Bosons with pair hopping on the two-leg ladder at filling 1/2

Each site of the infinite two-leg ladder holds any number of bosons, n = b†b. A site has 2 leg bonds and 1 rung bond.
H = −Σ_leg K_ij − Σ_rung K_ij + Σ u_i, with K_ij = b_i†b_j + (2/3)b_i†²b_j² + h.c. and u = 10n(n − 1).
Bound e, the lowest energy per site at mean density ⟨n⟩ = 1/2.

Bounds and percentage ranges are rounded outwards (lower ends down, upper ends up). Gaps and other percentages come from the printed numbers.

Anderson's bound writes H as a sum of overlapping cluster Hamiltonians h, each at least its lowest level. Single bonds need no chemical potential here. Each h conserves N = Σ n, so small N can be diagonalized (levels at or near the minimum are rounded down, to certified floors). For the tail of large N, h is bounded by a sum of one-site floors, since K_ij ≤ κ_i + κ_j with κ = (1/3)n + (2/3)n².
A leg bond has h = −K₁₂ + (1/3)(u₁ + u₂). On |1, 1⟩, |2, 0⟩ (symmetrized) it is [0, −2; −2, 16/3]. For N = 0…2 the lowest levels are 0, −1.0001, −0.667. For whole n the floor is (8/3)n² − (11/3)n ≥ 5n − 20/3 on each end, so h ≥ 5N − 40/3, which is at least 1.6666 from N = 3 on.
A rung bond has the same h as a leg bond.
So e ≥ −1.0001 + 1/2 × (−1.0001) ≥ −1.501.

For the star of bonds around a site, let h be 0.54u + 0.54n at the centre, plus the mean of 0.31u + 0.51n − K over its 2 leg neighbours, plus 0.15u + 0.26n − 0.5K for its rung neighbour. For N = 0…4 the lowest levels are 0, −0.479, −0.4908, −0.215, 0.611. For whole n the floor is 4.4n² − 5.36n ≥ 2n − 2.96 on the centre, (73/60)n² − (877/600)n ≥ 2n − 2.245 on each of 2 tips and (7/6)n² − (211/150)n ≥ 2n − 2.24 on one tip, so h ≥ 2N − 9.69, which is at least 0.31 from N = 5 on. The stars add up to H with u replaced by u + 1.31n, so e ≥ −0.655 − 0.4908 ≥ −1.146.

Trial states bound e from above. The best Gutzwiller product of one-site states that was found has probabilities P(0), P(1), … ≈ 0.508, 0.484, 0.008, <0.001, … with |⟨b⟩| = 0.58. From its unrounded amplitudes, on-site energy 0.15921 and hopping −1.04415 give e ≤ −0.884. Products of clusters of 2 sites, holding all the rung bonds, give −0.912. Matrix-product states of bond dimension 2, 4, 8 and 12 give −0.967, −0.996, −1.001 and −1.002.

In the table, a cluster's bonds first have equal weights within a class, each with its share of its ends. Then each u, n and bond gets its own weight. The chemical potential is optimized for every entry. Sectors up to the listed N are certified one by one, on symmetric states, which hold the lowest level by Perron–Frobenius. A double star is a bond and every bond that touches it. 'With all neighbours' adds every adjacent site, and all bonds among them. A ball of radius 2 has the sites within two steps of one, and their bonds. Gaps from the reweighted bounds to −1.002 are relative to T = 1.14, the size of the hopping energy in the matrix-product state.
clusters | sites | N ≤ | states in the largest sector | e ≥ (equal) | e ≥ (reweighted) | gap | seconds
bonds | 2, 2 | 24 | 13 | −1.501 | −1.501 | 44% | 0.2
stars | 4 | 6 | 50 | −1.147 | −1.146 | 13% | 0.1
4-rings | 4 | 6 | 24 | −1.204 | −1.204 | 18% | 0.04
double stars | 6, 6 | 9 | 1001 | −1.094 | −1.080 | 6.8% | 1
two 4-rings on one bond | 6 | 9 | 518 | −1.094 | −1.079 | 6.8% | 0.4
bonds with all neighbours | 6, 6 | 9 | 1001 | −1.096 | −1.078 | 6.7% | 1
balls of radius 2 | 8 | 11 | 16038 | −1.060 | −1.047 | 3.9% | 5
4-rings with all neighbours | 8 | 11 | 7956 | −1.064 | −1.046 | 3.9% | 1

Once averaged over the lattice's symmetries, a state has the same ⟨n⟩, ⟨u⟩ and ⟨K⟩ throughout each class, and reweighting exploits that. The optimum of the equally weighted 4-rings with all neighbours has these uncertified averages:
part | averages | its best share of the class's u or K
α: 4 sites of degree 3 | ⟨n⟩ = 0.50, ⟨u⟩ = 0.134 | 0.83
β: 4 sites of degree 2 | ⟨n⟩ = 0.50, ⟨u⟩ = 0.125 | 0.17
2 leg bonds α–α | ⟨K⟩ = 0.75 | 0.49
2 rung bonds α–α | ⟨K⟩ = 0.75 | 0.95
4 leg bonds α–β | ⟨K⟩ = 0.83 | 0.51
2 rung bonds β–β | ⟨K⟩ = 0.83 | 0.05
After reweighting, ⟨u⟩ = 0.140 on sites, ⟨K⟩ = 0.79 on leg bonds and ⟨K⟩ = 0.79 on rung bonds. Leaving the weights of n, of u or of the bonds unoptimized gives −1.049, −1.057 or −1.064. With all weights free, also making equivalent sites agree on every P(n) up to n = 4 adds nothing visible. At the reweighted optimum (−1.046) the 8-site cluster has N = 4, and P(n) ≈ 0.507, 0.486, 0.007, <0.001, … on a site of degree 3, against 0.507, 0.486, 0.007, <0.001, … in the matrix-product state. Thus −1.046 ≤ e ≤ −1.002, and the Gutzwiller bound is too high by 10% to 15% of T.

With the hopping scaled by s, using reweighted 4-rings with all neighbours:
s | e ≥ | Gutzwiller e ≤ | its largest |⟨b⟩|
1/4 | −0.236 | −0.194 | 0.52
1/2 | −0.489 | −0.405 | 0.54
3/4 | −0.758 | −0.635 | 0.56
5/4 | −1.351 | −1.157 | 0.61
As e is concave in s, the true hopping energy at s = 1 is at least (−1.351 + 1.002)/0.25 = −1.396 and at most (−1.002 + 0.489)/0.5 = −1.026.